Energy bounds for the spin-½ Heisenberg chain with bonds from the substitution A → AB, B → AAB

An infinite chain has spins Sₙ of length ½ (ħ = 1). A bond of type A adds Sₙ·Sₙ₊₁ to H, and one of type B adds −0.5 Sₙ·Sₙ₊₁. The letters are those of the infinite word that A → AB, B → AAB generates. Bound the ground-state energy per site, e.

Bounds are rounded outwards (lower ones down, upper ones up). Gaps come from the printed bounds.

The word begins ABAABABABAABABAABABAABAB. The letter counts transform by [[1, 2], [1, 1]], with leading eigenvalue 1 + √2, so A and B have frequencies 2 − √2 and −1 + √2. Counting longer words in the substituted ones gives theirs likewise. Share each term equally among the windows of three spins that hold it. H is the sum of the windows' operators, so e is at least the mean of their lowest levels.

bonds | frequency | operator | lowest level
AA | 3 − 2√2 | 0.5 S₁·S₂ + 0.5 S₂·S₃ | −0.5
AB | −1 + √2 | 0.5 S₁·S₂ − 0.25 S₂·S₃ | −(1 + 2√7)/16 ≈ −0.3932
BA | −1 + √2 | −0.25 S₁·S₂ + 0.5 S₂·S₃ | −(1 + 2√7)/16 ≈ −0.3932

So e ≥ −0.4116.

On four spins equal shares give −0.4052. Shares may depend on the word, if they still add up along the chain. These optimized and rounded ones do better:

bonds | frequency | operator | lowest level
AAB | 3 − 2√2 | 0.5 S₁·S₂ + 0.5 S₂·S₃ − 0.25 S₃·S₄ | −0.5471
ABA | −1 + √2 | 0 | 0
BAA | 3 − 2√2 | −0.25 S₁·S₂ + 0.5 S₂·S₃ + 0.5 S₃·S₄ | −0.5471
BAB | −4 + 3√2 | −0.25 S₁·S₂ + S₂·S₃ − 0.25 S₃·S₄ | −(1 + 2√7)/8 ≈ −0.7864

So e ≥ −0.3786.

On five spins equal shares give −0.3923. These optimized and rounded ones do better:

bonds | frequency | operator | lowest level
AABA | 3 − 2√2 | 0.3 S₁·S₂ + 0.34 S₂·S₃ − 0.14 S₃·S₄ + 0.02 S₄·S₅ | −0.3561
ABAA | 3 − 2√2 | 0.02 S₁·S₂ − 0.16 S₂·S₃ + 0.34 S₃·S₄ + 0.3 S₄·S₅ | −0.3598
ABAB | −4 + 3√2 | 0.02 S₁·S₂ − 0.14 S₂·S₃ + 0.48 S₃·S₄ − 0.12 S₄·S₅ | −0.3879
BAAB | 3 − 2√2 | −0.1 S₁·S₂ + 0.34 S₂·S₃ + 0.34 S₃·S₄ − 0.1 S₄·S₅ | −(17 + 7√69)/200 ≈ −0.3757
BABA | −4 + 3√2 | −0.12 S₁·S₂ + 0.48 S₂·S₃ − 0.12 S₃·S₄ + 0.02 S₄·S₅ | −0.3859

So e ≥ −0.3751.

From above, cut the chain into blocks in symmetrized ground states, so that cut bonds average to zero. For example, open blocks have ground energies −0.750 for A, −0.125 for B, −1.094 for AAB, −1.521 for ABA and −0.866 for BAB. Optimized cuts give e ≤ −0.310 for blocks of up to 2 spins, −0.355 for 4, −0.3589 for 6, −0.3616 for 8, −0.3632 for 10, −0.3636 for 12 and −0.3640 for 14. With up to six, the main blocks are ABAA (43% of the spins), AABA (43%) and ABA (14%). After 8 substitutions A and B become blocks of 985 and 1393 spins that tile the chain with the frequencies of A and B. On them, matrix-product states of bond dimension 16 have energies of at most −360.624 and −510.019, so the mean energy over the mean length gives e ≤ −0.36612.

In the optimized lower bounds below, each window may pass to the next any operator on their common spins, which can beat the shares printed above. A gap is the distance to −0.36612, as a fraction of |e| ≈ 0.36612.

spins | words | equal shares | gap | optimized | gap | time
3 | 3 | −0.4116 | 12% | −0.4116 | 12% | 0.05 s
4 | 4 | −0.4052 | 11% | −0.3781 | 3.3% | 0.09 s
5 | 5 | −0.3923 | 7.2% | −0.3720 | 1.6% | 0.2 s
6 | 6 | −0.389 | 6.2% | −0.3694 | 0.90% | 0.3 s
7 | 7 | −0.385 | 5.2% | −0.3682 | 0.57% | 0.5 s
8 | 8 | −0.383 | 4.6% | −0.36684 | 0.20% | 2 s

Hence −0.36684 ≤ e ≤ −0.36612. The lower bound comes from the optimized windows of eight spins in this table, by a separate certificate that is not printed.